The hyperfine ground state of an organic radical with 25 nuclei

A spin 1/2, S₁, has H = Σ A S₁·I (model values, MHz) with 4 × ²H (I = 1, A = 40), 4 × ¹H (I = 1/2, A = 30), 4 × ¹⁹F (I = 1/2, A = 24), 6 × ²H (I = 1, A = 12), 2 × ²H (I = 1, A = 4), 2 × ¹H (I = 1/2, A = 2), 2 × ¹⁹F (I = 1/2, A = −8) and 1 × ¹⁴N (I = 1, A = −50). Bound the lowest energy E₀.

Bounds are rounded outwards (lower ones down, upper ones up), term by term in the sums for δ. Errors come from the printed bounds.

E₀ is at least the sum of the minima of H's parts, and for spins a ≤ b a dot product lies between −a(b+1) and ab. Nucleus by nucleus, E₀ ≥ −4×40×(1/2)×(1 + 1) − 4×30×(1/2)×(1/2 + 1) − 4×24×(1/2)×(1/2 + 1) − 6×12×(1/2)×(1 + 1) − 2×4×(1/2)×(1 + 1) − 2×2×(1/2)×(1/2 + 1) − 2×8×(1/2)×(1/2) − 50×(1/2)×1 = −434.

Call the groups' total spins S₂ to S₉. A star of bonds has no sign problem, so by Perron–Frobenius the ground state has each at its largest size, K = 4×1 = 4 for S₂, 4×1/2 = 2 for S₃, 4×1/2 = 2 for S₄, 6×1 = 6 for S₅, 2×1 = 2 for S₆, 2×1/2 = 1 for S₇, 2×1/2 = 1 for S₈ and 1 for S₉. Lieb–Mattis gives its total spin, S = |4 + 2 + 2 + 6 + 2 + 1 − 1 − 1 − 1/2| = 29/2. The collinear state gives E₀ ≤ −(1/2)×(40×4 + 30×2 + 24×2 + 12×6 + 4×2 + 2×1 + 8×1 + 50×1) = −204, and group by group E₀ ≥ −40×(1/2)×(4 + 1) − 30×(1/2)×(2 + 1) − 24×(1/2)×(2 + 1) − 12×(1/2)×(6 + 1) − 4×(1/2)×(2 + 1) − 2×(1/2)×(1 + 1) − 8×(1/2)×1 − 50×(1/2)×1 = −260.

Slice the couplings into nested layers, each with one coupling to a sum of spins S(…):
  10 S₁·S₂ ≥ −10×(1/2)×(4 + 1) = −25
  6 S₁·S(2,3) ≥ −6×(1/2)×(6 + 1) = −21
  12 S₁·S(2,3,4) ≥ −12×(1/2)×(8 + 1) = −54
  8 S₁·S(2,3,4,5) ≥ −8×(1/2)×(14 + 1) = −60
  2 S₁·S(2…6) ≥ −2×(1/2)×(16 + 1) = −17
  2 S₁·S(2…7) ≥ −2×(1/2)×(17 + 1) = −18
  −8 S₁·S₈ ≥ −8×(1/2)×1 = −4
  −50 S₁·S₉ ≥ −50×(1/2)×1 = −25
So E₀ ≥ −224.

The negative couplings give at least −29, and the positive ones can be treated better. For spin 1/2 and A > 0 the ground state has every group up and the central spin down, mixed with single flip-flops. Its energy is −ΣAK/2 − δ, where the secular equation reads δ = Σ A²K/(2ΣAK + 2δ − A). Here 2ΣAK = 700 and A²K = 40²×4 = 6400, 30²×2 = 1800, 24²×2 = 1152, 12²×6 = 864, 4²×2 = 32, 2²×1 = 4. The right side falls with δ, so upper and lower bounds alternate, starting from half the largest A:
  δ ≤ 20 gives δ ≥ 6400/700 + 1800/710 + 1152/716 + 864/728 + 32/736 + 4/738 ≥ 9.14 + 2.53 + 1.6 + 1.18 + 0.04 + 0.005 = 14.495
  δ ≥ 14.495 gives δ ≤ 6400/688.99 + 1800/698.99 + 1152/704.99 + 864/716.99 + 32/724.99 + 4/726.99 ≤ 9.29 + 2.58 + 1.64 + 1.21 + 0.05 + 0.006 = 14.776
  δ ≤ 14.776 gives δ ≥ 6400/689.552 + 1800/699.552 + 1152/705.552 + 864/717.552 + 32/725.552 + 4/727.552 ≥ 9.281 + 2.573 + 1.632 + 1.204 + 0.044 + 0.005 = 14.739
  δ ≥ 14.739 gives δ ≤ 6400/689.478 + 1800/699.478 + 1152/705.478 + 864/717.478 + 32/725.478 + 4/727.478 ≤ 9.283 + 2.574 + 1.633 + 1.205 + 0.045 + 0.006 = 14.746
So E₀ ≥ −29 − (700/4 + 14.746) = −218.746.

From above, couple spins of sizes a and b to c (a ⊗ b → c), step by step. In a coupled state Sᵢ acts as gᵢS(X) (projection theorem), with g = 1 at first. Joining X to Y adds the energy G times the product S(X)·S(Y), where G = Σ A gᵢgⱼ over the bonds between them:
  Align S(1,8,9) to 5/2: g = 1/5 for spin 1/2 and 2/5 for spin 1, inner bonds −8×0.5 − 50×0.5 = −29.
  Align S(2,3,4,5) to 14: g = 1/7 for spin 2, 2/7 for spin 4 and 3/7 for spin 6.
  Align S(6,7) to 3: g = 1/3 for spin 1 and 2/3 for spin 2.
  S(1,8,9) with S(2,3,4,5), 5/2 ⊗ 14 → 23/2: product (143.75 − 8.75 − 210)/2 = −37.5, G = 40×(1/5)×(2/7) + 30×(1/7)×(1/5) + 24×(1/7)×(1/5) + 12×(1/5)×(3/7) = 34/7, energy −1275/7; g scales by (8.75 − 37.5)/143.75 = −1/5 and 6/5.
  S(1…5,8,9) with S(6,7), 23/2 ⊗ 3 → 29/2: product (224.75 − 143.75 − 12)/2 = 34.5, G = 4×(−1/25)×(2/3) + 2×(−1/25)×(1/3) = −2/15, energy −4.6.
So E₀ ≤ −29 − 1275/7 − 4.6 = −7551/35, with S = 29/2.

Diagonalizing 987 states certifies −218.54 ≤ E₀ ≤ −218.53 MHz. Measured from the upper end, and relative to the 14.53 that it gains below the collinear state, the errors are 1483% for nuclei, 285% for groups, 38% for layers, 1.5% for δ and 19% for the coupled state. At total Sᶻ = 29/2, ⟨Sᶻ⟩ ≈ −0.455 for S₁, 3.908 for S₂, 1.966 for S₃, 1.973 for S₄, 5.961 for S₅, 1.997 for S₆, 0.999 for S₇, −0.930 for S₈ and −0.919 for S₉.